Ranking 5 shapes of H₅⁴⁺

Shape I: Sites 1–5 are fixed at (0,0,0), (0,1,1), (1,0,1), (1,1,2) and (2,2,2), in units of 1.6/√2.
Shape II: Sites 1–5 are fixed at (0,0,1), (0,1,0), (1,1,1), (2,0,1) and (2,2,1), in units of 1.6/√2.
Shape III: Sites 1–5 are fixed at (0,0,2), (0,2,0), (1,1,1), (2,2,2) and (3,3,1), in units of 1.6/√3.
Shape IV: Sites 1–5 are fixed at (0,0,1), (1,1,0), (1,1,2), (2,2,1) and (2,2,3), in units of 1.6/√3.
Shape V: Sites 1–5 are fixed at (0,0,0), (0,0,2), (0,1,1), (1,1,2) and (2,2,2), in units of 1.6/√2.
Each site holds a proton. An electron in ℝ³ has H = −½Δ − Σ Zᵢ/rᵢ in atomic units, Zᵢ being the 5 charges and rᵢ its distances to them. How do I, II, III, IV and V rank by the ground energy E, and by E + U with the nuclear repulsion U?

Bounds are rounded outwards (lower ones down, upper ones up). Differences and the percentage come from the printed bounds.

First, each one's point group, its repulsion, and the upper bound from an atomic orbital exp(−Zᵢrᵢ) on the best site:
I (Cs): U = 6/1.6 + 3/√7.68 + 1/√15.36 is in [5.087686, 5.087687]. Site 2 feels the potential 3/1.6 + 1/2.77 ≈ 2.24, and gives E ≤ −2.53.
II (C₁): U = 5/1.6 + 2/√5.12 + 2/√7.68 + 1/3.2 is in [5.043071, 5.043072]. Site 3 feels the potential 4/1.6 ≈ 2.50, and gives E ≤ −2.73.
III (C₁): U = 4/1.6 + 4/√(20.48/3) + 1/√(28.16/3) + 1/√(48.64/3) is in [4.605676, 4.605677]. Site 3 feels the potential 3/1.6 + 1/2.61 ≈ 2.26, and gives E ≤ −2.55.
IV (Cs): U = 5/1.6 + 2/√(10.24/3) + 1/√(20.48/3) + 1/√(28.16/3) + 1/3.2 is in [5.229160, 5.229161]. Site 3 feels the potential 3/1.6 + 1/1.85 ≈ 2.42, and gives E ≤ −2.67.
V (C₁): U = 5/1.6 + 1/√5.12 + 2/√7.68 + 1/3.2 + 1/√15.36 is in [4.856284, 4.856285]. Site 3 feels the potential 3/1.6 + 1/2.77 ≈ 2.24, and gives E ≤ −2.53.

By Lieb's monotonicity theorem, E can't fall if none of the 10 distances shrinks.
E(I) ≤ E(V): going from one to the other stretches R₁₂ from 1.6 to 2.26 and R₂₅ from 2.77 to 3.2.

Write E = −k²/2. Relative to −½Δ + k²/2, each k/rᵢ has the eigenvalue 1/n on the nth shell of Sturmians (hydrogen orbitals with exponent k) about its site. Raising these to 1/(N+1) past shell N can only strengthen the attraction, and dropping them only weaken it, so finite matrices enclose E (Birman–Schwinger). The table has these enclosures, and how many of the 10 pairs they order.
N | I | II | III | IV | V | by E | by E+U | time
2 | [−3.33, −2.17] | [−3.29, −2.14] | [−3.18, −1.92] | [−3.33, −2.21] | [−3.27, −2.07] | 0 | 0 | 0.2 s
4 | [−3.02, −2.86] | [−3.009, −2.913] | [−2.81, −2.66] | [−3.057, −2.958] | [−2.94, −2.77] | 4 | 5 | 0.2 s
6 | [−2.994, −2.963] | [−2.991, −2.968] | [−2.784, −2.754] | [−3.039, −3.016] | [−2.908, −2.877] | 9 | 10 | 0.5 s
9 | [−2.9866, −2.9778] | [−2.9851, −2.9772] | [−2.7768, −2.7674] | [−3.0332, −3.0254] | [−2.9009, −2.8917] | 9 | 10 | 5.1 s

N = 9 leaves open I/II in E. The ground state is invariant under its point group, and the same shells give a floor ρ under the second invariant level. So an invariant Gaussian trial function with variance σ² has Temple's E ≥ ⟨H⟩ − σ²/(ρ − ⟨H⟩).
I: 359 functions (14 s) give E ≤ ⟨H⟩ ≤ −2.9833650 and σ² ≤ 4.78×10⁻⁵; with ρ = −2.34, E(I) ≥ −2.9833650 − 4.78×10⁻⁵/0.643365 ≥ −2.983440.
II: 565 functions (16 s) give E ≤ ⟨H⟩ ≤ −2.9822185 and σ² ≤ 5.28×10⁻⁵; with ρ = −2.29, E(II) ≥ −2.9822185 − 5.28×10⁻⁵/0.6922185 ≥ −2.982295.

With the best bounds above, the differences in E are I − IV in [0.0419, 0.0499], II − I in [0.00107, 0.00123], V − II in [0.0813, 0.0906] and III − V in [0.114, 0.134]. So IV < I < II < V < III. The widest enclosure is 3.8% of the least difference between IV and III, 0.2486. The single orbitals wrongly put II below I, III below I, II below IV and III below V. The differences in E + U are V − III in [0.117, 0.136], II − V in [0.0961, 0.1055], I − II in [0.04339, 0.04355] and IV − I in [0.0916, 0.0996]. So III < V < II < I < IV.